Confining the equilibrium size of ¹A₁g in two electrons on seven charges 1/3 (centred octahedron)

Two electrons move in the continuum around fixed point charges: X(2) and X(3) are the poles of a regular octahedron and X(4), X(5), X(6) and X(7) go round its equator, all at a distance R from X(1) at its centre. In atomic units Ĥ = h₁ + h₂ + 1/r₁₂ + C/R, with h = −∇²/2 − (1/3)/r_X(1) − (1/3)/r_X(2) − (1/3)/r_X(3) − (1/3)/r_X(4) − (1/3)/r_X(5) − (1/3)/r_X(6) − (1/3)/r_X(7). Here C/R is the centres' exact repulsion, so C is 6·(1/9)/1 + 12·(1/9)/1.414 + 3·(1/9)/2 ≈ 1.776. The point group is Oh, with X(1) at (0, 0, 0)R and X(2) at (0, 1.00, 0)R and the others placed by symmetry. E(R) is the lowest level in ¹A₁g (totally symmetric). Where is its minimum, with the shape held fixed?

Bounds are rounded outwards (lower ones down, upper ones up), C is rounded down in the bound for small R, and each chord's constant term comes from its rounded slope. Gaps and percentages come from the printed numbers, and the gaps are rounded up.

At each size, h is replaced by certified lower bounds on its levels, and 1/r₁₂ by the smaller (Q r₁₂ Q)⁻¹ on a set Q of orbital pairs. That is Bazley's lower bound on E, and it also gives a ρ below the next level. A normalized ψ of K correlated Gaussians gives the upper bound λ, with residual r = (Ĥ − λ)ψ. For a shift c that makes Ĥ + c positive, (Ĥ − E)(Ĥ − ρ)/(Ĥ + c) ≥ 0. This weighted form of Temple's inequality puts E within the gap μ(ρ + c)/(ρ − λ) of λ, for a certified μ ≥ ⟨r|(Ĥ + c)⁻¹|r⟩, rounded up far enough to cover the rounding of λ. An uncertified scan with a small basis locates the well and guides the choice of sizes. At R = 1.88, where ρ = −0.211 and c = 1.546:

K | λ | weighted gap
8 | −0.45562 | 0.00115·1.335/0.24462 ≤ 0.00628
16 | −0.45599 | 0.000194·1.335/0.24499 ≤ 0.00106
32 | −0.4560574 | 1.65×10⁻⁵·1.335/0.2450574 ≤ 0.0000899
64 | −0.45606267 | 1.33×10⁻⁶·1.335/0.24506267 ≤ 0.00000725

The well's lowest upper bound is U = −0.45606267, at R = 1.88. Other sizes, each with its own c, can do with fewer Gaussians where they lie well above that:

R | Bazley | ρ | K | λ | weighted gap | best lower bound L | seconds
0.8 | −0.1283 | 0.481 | 8 | −0.10308 | 0.00154·2.961/0.58408 ≤ 0.00781 | −0.11089 | 8.6
1.5 | −0.4530 | −0.078 | 16 | −0.440301 | 0.000144·1.648/0.362301 ≤ 0.000656 | −0.440957 | 13
1.8 | −0.4650 | −0.196 | 64 | −0.45562394 | 1.09×10⁻⁶·1.388/0.25962394 ≤ 0.00000583 | −0.45562977 | 100
1.858 | −0.4650 | −0.207 | 64 | −0.45604928 | 1.15×10⁻⁶·1.348/0.24904928 ≤ 0.00000623 | −0.45605551 | 110
1.88 | −0.4650 | −0.211 | 64 | −0.45606267 | 1.33×10⁻⁶·1.335/0.24506267 ≤ 0.00000725 | −0.45606992 | 130
1.888 | −0.4697 | −0.212 | 64 | −0.45604904 | 1.11×10⁻⁶·1.338/0.24404904 ≤ 0.00000609 | −0.45605513 | 110
1.945 | −0.4686 | −0.221 | 64 | −0.45568556 | 1.04×10⁻⁶·1.296/0.23468556 ≤ 0.00000575 | −0.45569131 | 100
2.3 | −0.4553 | −0.251 | 16 | −0.445983 | 0.000149·1.147/0.194983 ≤ 0.000877 | −0.446860 | 15
5 | −0.3226 | −0.298 | 8 | −0.3208 | 0.00103·0.507/0.0228 ≤ 0.0230 | −0.3226 | 11
11 | −0.2145 | −0.215 | 8 | −0.195 | no bound | −0.2145 | 16
23 | −0.1575 | −0.158 | 8 | −0.138 | no bound | −0.1575 | 21

Scaling lengths by R turns R²Ĥ into a kinetic energy plus R times a fixed potential, so R²E is concave and lies above its chords. Between sizes a and b, R²(E − U) is therefore at least its own chord less |U|(R − a)(b − R). Give each size with L > U the reach w = R√((L − U)/|U|), rounded down. By Cauchy–Schwarz, E stays above U between two sizes whose reaches add up to more than the step between them:

R | L − U | w | w + next w, against the step
0.8 | 0.34517267 | 0.695 | 0.967 > 0.7
1.5 | 0.01510567 | 0.272 | 0.3274 > 0.3
1.8 | 0.00043290 | 0.0554 | 0.06276 > 0.058
1.858 | 0.00000716 | 0.00736 | —
1.88 | −0.00000725 | no reach | —
1.888 | 0.00000754 | 0.00767 | 0.06317 > 0.057
1.945 | 0.00037136 | 0.0555 | 0.3815 > 0.355
2.3 | 0.00920267 | 0.326 | 3.026 > 2.7
5 | 0.13346267 | 2.7 | 10.7 > 6
11 | 0.24156267 | 8 | 26.6 > 12
23 | 0.29856267 | 18.6 | —

For small R, uniting the centres and dropping the electrons' repulsion (1s², charge 7/3) gives E ≥ −49/9 + 1.7761/R, which is at least 0.47 up to R = 0.3. Its reach there is 0.427, and 1.122 > 0.5 joins it to R = 0.8. For large R, the lowest level of h is above −0.1426 at R = 23 and never falls on stretching (Lieb and Simon), so from there on E ≥ −0.2852 > U. Over all R, then, E is lowest between R = 1.858 and 1.888 (±0.80%). The chords there, rounded down to R²E ≥ 1.59732147 − 1.70705053R and 1.60640371 − 1.71188151R, keep E above −0.4560794 and −0.4560700, so that minimum is in [−0.4560794, −0.45606267]. The minimum is between 0.34495155 and 0.3449683 below separated centres with one 1s electron on a charge 1/3 and one 1s electron on another charge 1/3 (−1/18 − 1/18 = −1/9), a depth known to ±0.0024%. Other ways of breaking up, or of changing shape, may lie lower. Bazley's bounds alone first exceed U at R = 1.5 and 2.3, going outwards.